Quantum Max Cut on a triangle-free graph with 12 vertices and 19 edges, with weights

On 12 qubits, hᵢⱼ = (1 − SWAPᵢⱼ)/2 projects on a singlet. Bound the top eigenvalue λ of Σ w hᵢⱼ over the 19 edges:
w = 3 on 1–2
w = 2 on 1–12, 2–3, 4–5, 4–7, 5–6, 6–7, 8–9, 8–11, 9–10, 10–11
w = 1 on 3–4, 3–6, 4–9, 5–10, 6–11, 7–8, 8–12, 10–12

Bounds are rounded outwards (lower ones down, upper ones up). Percentages come from the printed bounds, and the share of λ that the matching achieves is rounded down.

Any state's score bounds λ from below. A maximum cut, {1,3,5,7,9,11,12} | {2,4,6,8,10}, misses 1–12, and scores 29/2 as a product state. Singlets on the matching 1–12, 2–3, 4–5, 6–7, 8–9, 10–11 leave 1/4 on the other edges, and score 12 + 19/4 = 16.75.

From above, a star of d edges has Σh ≤ (d+1)/2, so the positive parts of 2⟨h⟩ − 1 form a fractional matching. Its dual, yᵢ + yⱼ ≥ w with y = 2 on {2,9,11} and 1 on {1,4,5,6,7,12} (0 elsewhere), gives λ ≤ (31 + 12)/2 = 21.5.

Squares of Hermitian operators are nonnegative, and expand by h² = h and {hᵢⱼ, hᵢₖ} = (hᵢⱼ + hᵢₖ − hⱼₖ)/2. Images are under the 8 symmetries generated by (5 7)(8 10), (4 6)(9 11) and (1 2)(3 12)(4 8 6 10)(5 9 7 11).
  (4 − 2h₁,₂ − 3h₁,₁₂)² = 16 − 9h₁,₂ − 12h₁,₁₂ − 3h₂,₁₂, weight 16, 2 images
  (4 − (h₃,₄ + h₄,₉) − 2(h₄,₅ + h₄,₇))² = 16 − 4.5(h₃,₄ + h₄,₉) − 8(h₄,₅ + h₄,₇) − (h₃,₅ + h₃,₇ + h₅,₉ + h₇,₉) − 0.5h₃,₉ − 2h₅,₇, weight 8, 4 images
  (9 − 2(h₃,₄ + h₄,₉) − 5(h₄,₅ + h₄,₇))² = 81 − 20(h₃,₄ + h₄,₉) − 42.5(h₄,₅ + h₄,₇) − 5(h₃,₅ + h₃,₇ + h₅,₉ + h₇,₉) − 2h₃,₉ − 12.5h₅,₇, weight 3, 4 images
The weighted sum is ≥ 0, with constant 2×16×16 + 4×8×16 + 4×3×81 = 1996. Dropping non-edges, each coefficient of −h should reach 96w:
  1–2: 2×16×9 = 288
  1–12, 2–3: 16×12 = 192
  3–4, 3–6, 8–12, 10–12: 8×4.5 + 3×20 = 96
  8 edges like 4–5: 8×8 + 3×42.5 = 191.5, short by 0.5 each
  4–9, 5–10, 6–11, 7–8: 8×4.5 + 3×20 = 96
Since h ≤ 1, λ ≤ (1996 + 4)/96 < 20.8334.

Diagonalization certifies 19.91224 ≤ λ ≤ 19.91225. Measured from the lower end, the stars are 8.0% off and these squares 4.6%. At level k of a hierarchy, a semidefinite program finds the best sum of squares of degree-k polynomials in Paulis or swaps:
  Pauli level 1 (19 moments): λ ≤ 29.6356, 49% off
  swap level 1 (290 moments, 0.1 s): λ ≤ 20.0512, 0.70% off
  Pauli level 2 (290 moments, 0.2 s): λ ≤ 19.9584, 0.23% off
  swap level 1 plus products of two edges (1052 moments, 2 s): λ ≤ 19.91228, <0.001% off

Uncertified ⟨h⟩ at swap level 1 (in brackets, the top eigenstate), for one edge of each symmetry class: 0.64 (0.63) on 1–2, 0.82 (0.83) on 1–12, 0.42 (0.36) on 3–4, 0.71 (0.72) on 4–5, 0.46 (0.43) on 4–9.

Total spin 6 scores 0. For each lower total spin S, the top eigenvalue, and its bound from swap level 1 with ⟨hS²⟩ = S(S+1)⟨h⟩ imposed:
  S = 5, irrep [11,1], dimension 12 − 1 = 11: x/2 ≈ 5.352, where x³ − 17x² + 73x − 60 = 0; bound 5.483
  S = 4, irrep [10,2], dimension 66 − 12 = 54: 9.903; bound 10.605
  S = 3, irrep [9,3], dimension 220 − 66 = 154: 14.166; bound 14.738
  S = 2, irrep [8,4], dimension 495 − 220 = 275: 17.211; bound 17.761
  S = 1, irrep [7,5], dimension 792 − 495 = 297: 19.320; bound 19.598
  S = 0, irrep [6,6], dimension 924 − 792 = 132: 19.912; bound 20.008
Only S = 0 has a bound reaching λ.

By the printed squares alone, the matching achieves 16.75/20.8334 ≥ 80.3% of λ.